Handy–Bessis bounds for a symmetric top in the potential cos²θ, with M = 1 and K = 2

A symmetric top, whose axis is at an angle θ to a field, has H = J² + V with V = cos²θ. Energies are in units of the rotational constant B, and leave out the constant (A − B)K². The angular momentum is M = 1 about the field and K = 2 about the axis, and J is not truncated. Bound the lowest level of this sector, E₀.

Bounds, including derived ones, are rounded outwards (lower ones down, upper ones up). Widths and widening factors come from the printed numbers.

Let z = cos θ, with a prime for d/dz. The lowest state has no node, so μₜ = ∫zᵗ Gψ dz, with G = (1 − z)^(1/2) (1 + z)^(3/2), are the moments of a positive measure. For a test function Gh, (H − E)Gh = GR with
  R = (z² − 1)h″ + (6z − 2)h′ + (z² + 6 − E)h.
At E = E₀, ∫GRψ dz = 0. Taking h = zᵗ gives
  μₜ₊₂ + [(t + 2)(t + 3) − E]μₜ − 2tμₜ₋₁ − t(t − 1)μₜ₋₂ = 0
With μ₀ = 1, in terms of E and μ₁,
  μ₂ = −6 + E
  μ₃ = 2 − 12μ₁ + Eμ₁
  μ₄ = 122 − 26E + E² + 4μ₁
  μ₅ = −96 + 8E + 366μ₁ − 42Eμ₁ + E²μ₁
  μ₆ = −5180 + 1226E − 68E² + E³ − 264μ₁ + 12Eμ₁

Their Hankel matrix must be positive, also when weighted by 1 − z². For instance,
  μ₂ − μ₁² = −6 + E − μ₁² ≥ 0
  μ₂μ₄ − μ₃² = −736 + 278E − 32E² + E³ + 24μ₁ − 144μ₁² + 24Eμ₁² − E²μ₁² ≥ 0
Where that fails, some h has R > 0, which the integral above forbids at E₀. At E = 6.215,
  h = −z² − 0.8z + 16.3
  h′ = −2z − 0.8
  h″ = −2
  R = −z⁴ − 0.8z³ + 2.515z² − 0.628z + 0.0955
R is positive for −1 < z < 1, with minimum 0.054 at z ≈ 0.136. As h > 0 too, the local energy E + R/h exceeds E, and E₀ > 6.215 (Barta).
At E = 6.242,
  h = z² + 0.64z − 14.3
  h′ = 2z + 0.64
  h″ = 2
  R = z⁴ + 0.64z³ − 0.542z² − 0.31488z + 0.1806
R is positive for −1 < z < 1, with minimum 0.028 at z ≈ 0.465. Here h < 0, so the local energy E + R/h is below E, and E₀ < 6.242.
The table has the best bounds found as more moments are used, each with an exactly checked h. Diagonalization guides the search for E. The interval's width is relative to the first excitation energy in this sector, E₁ − E₀ ≈ 6.10.

moments up to | matrix size | E₀ | width | seconds
z² | 2 | [5.99, 7.1] | 0.18 | 0.02
z⁴ | 3 | [6.220, 6.240] | 0.0033 | 0.03
z⁶ | 4 | [6.23128, 6.23144] | 2.6×10⁻⁵ | 0.03
z⁸ | 5 | [6.23135827, 6.23135888] | 1.0×10⁻⁷ | 0.03

With moments up to z⁴: leaving out the matrix weighted by 1 − z² widens the interval to [6.10, 6.240], by a factor of 7.0.

Perturbation theory about the free top multiplies its lowest state by 1 + h₁ + h₂ + …, with
  h₁ = (−2z − 3z²)/42
  h₂ = (136z + 120z² + 196z³ + 147z⁴)/74088
Its partial sums, of the terms as rounded, compare with the best bounds on E₀ as follows.

order | energy term | sum | (sum − nearer bound)/(E₁ − E₀)
0 and 1 | 131/21 ≈ 6.238095238 | 6.238095238 | 0.0011
2 | −64/9261 ≈ −0.006910701 | 6.231184537 | −2.8×10⁻⁵
3 | ≈ 0.000173800 | 6.231358337 | inside the bounds
4 | ≈ 0.000000497 | 6.231358834 | inside the bounds
5 | ≈ −0.000000276 | 6.231358558 | inside the bounds
6 | ≈ 0.000000009 | 6.231358567 | inside the bounds

Let E* be the lowest level for M = 2. With test functions (1 + z)² h,
  R = (z² − 1)h″ + (6z − 4)h′ + (z² + 6 − E)h
  μₜ₊₂ + [(t + 2)(t + 3) − E]μₜ − 4tμₜ₋₁ − t(t − 1)μₜ₋₂ = 0
  μ₂ = −6 + E
  μ₃ = 4 − 12μ₁ + Eμ₁
  μ₄ = 122 − 26E + E² + 8μ₁
At E = 6.497,
  h = −z² − 2z + 19
  h′ = −2z − 2
  h″ = −2
  R = −z⁴ − 2z³ + 5.497z² − 3.006z + 0.557
R is positive for −1 < z < 1. Also h > 0, so E* > 6.497.
At E = 6.53,
  h = z² + 1.2z − 15
  h′ = 2z + 1.2
  h″ = 2
  R = z⁴ + 1.2z³ − 1.53z² − 1.436z + 1.15
R is positive for −1 < z < 1, with minimum 0.035 at z ≈ 0.752. Here h < 0, so the local energy E + R/h is below E, and E* < 6.53.
Moments up to z⁸ put E* in [6.50950267, 6.50950325], and E* − E₀ in [0.27814379, 0.27814498].